Diffusion coefficient of an exclusion process with longer or concerted jumps

Each site of an infinite chain is empty (0) or holds a particle (1). Strings of adjacent sites change at these rates:
0100 ⇌ 0010: 1 both ways
0101 ⇌ 0011: 2 both ways
1100 ⇌ 1010: 2 both ways
1101 ⇌ 1011: 2 both ways
1010 ⇌ 0101: 2 both ways
1110 ⇌ 0111: 1/2 both ways
In equilibrium the sites are independent, and 0, 1 have probabilities 3/4, 1/4. Particles are conserved, so there is no gap: if nothing else is conserved, hydrodynamics predicts that a wave of small wave number k relaxes at the rate Dk². Bound the Green–Kubo coefficient D.

Bounds are rounded outwards (lower ones down, upper ones up). Percentages come from the printed bounds, and the one after “at least” is rounded down.

The density is 1/4, and the particle number's variance per site is χ = 3/16. By the Varadhan–Spohn formula, Dχ is the infimum of ΣPc(d + δG)². The sum is over the forward moves, of probability P, rate c and particle displacement d, and δG is the change in any weighted count G of local patterns. G = 0 gives Dχ ≤ (27/256) + (9/256)(2) + (9/256)(2) + (3/256)(2) + (9/256)(2)(4) + (3/256)(1/2)(9) = 309/512, so D ≤ 103/32.

Upper bounds. Let N count a pattern, with * for any site. Scaling one count optimally removes b²/A, where b = ΣPc·d·δG and A = ΣPc·δG². For G = N(1*11) − N(11*1), the flux Pc, in units of 1/2097152, splits by (d, δG) as (1, −1): 120960, (1, 0): 367392, (1, 1): 60480, (1, 2): 16416, (2, 0): 97344, (2, 1): 44928, (2, 2): 5184, (3, −2): 243, (3, −1): 2484, (3, 0): 6834, (3, 1): 2484, (3, 2): 243. The distinct gains from a pattern of up to 4 sites that contains no 0, alone or less its mirror image:
G | b | A | D ≤
N(1*11) | 81/4096 | 0.07759 | 3.192
N(1*11) − N(11*1) | 81/2048 | 0.1524 | 3.165

Lower bounds. Take other reversible rates a, of either sign, on the same moves, such that forward minus backward rates in a window equal h(window less its last site) − h(window less its first). Then ΣPa·δG = 0 for every G, and Cauchy–Schwarz gives Dχ ≥ (ΣPad)²/Σ(Pa²/c).
With each rule padded to 4 sites, take a = 2 for 0100→0010, 5 for 0101→0011, 5 for 1100→1010, 1 for 1101→1011, 7 for 1010→0101, 3 for 1110→0111. Then h = 2[*1*] + 3[*11] + 4[1*1] + 3[11*] − 4[111], where brackets test a pattern. So Dχ ≥ (75/64)²/(609/256), and D ≥ 625/203.
With each rule padded to 6 sites, take a = 7 for 001000→000100, 6 for 001001→000101, 6 for 101000→100100, 5 for 101001→100101, 14 for 001010→000110, 18 for 001011→000111, 13 for 101010→100110, 17 for 101011→100111, 14 for 011000→010100, 13 for 011001→010101, 18 for 111000→110100, 17 for 111001→110101, 4 for 011010→010110, 9 for 011011→010111, 9 for 111010→110110, 14 for 111011→110111, 25 for 010100→001010, 22 for 010101→001011, 22 for 110100→101010, 19 for 110101→101011, 10 for 011100→001110, 9 for 011101→001111, 9 for 111100→101110, 8 for 111101→101111. Then h = 7[**1**] − [**1*1] + 7[**11*] + 5[**111] + [*1**1] + 17[*1*1*] − 8[*1*11] + 7[*11**] − 10[*111*] + 2[*1111] + [1**1*] − [1*1**] + 3[1*1*1] − 2[1*111] − 8[11*1*] + 2[11*11] + 5[111**] − 2[111*1] + 2[1111*]. So Dχ ≥ (969/256)²/(24.45), and D ≥ 3.125.

Optimizing over all patterns, or all such rates, within a window:
sites | independent choices of a | D ≥ | D ≤ | seconds
2 | – | – | 3.219 | <0.01
3 | – | – | 3.219 | <0.01
4 | 4 | 3.081 | 3.1641 | 0.01
5 | – | – | 3.1619 | 0.03
6 | 8 | 3.128 | 3.16089 | 0.1
7 | – | – | 3.16076 | 0.6
8 | 24 | 3.1557 | 3.16072 | 3
10 | 86 | 3.15995 | – | 2

So 3.15995 ≤ D ≤ 3.16072, a width of 0.024% of the upper bound. The uncorrelated estimate G = 0 is too high by at least 1.8%. With the same rates at other densities (a on 8 sites, G on 7):
density | bound from G = 0 | D ≥ | D ≤
1/28 | 1.352 | 1.349 | 1.350
1/10 | 1.955 | 1.940 | 1.942
1/2 | 4.875 | 4.757 | 4.772
3/4 | 5.969 | 5.899 | 5.910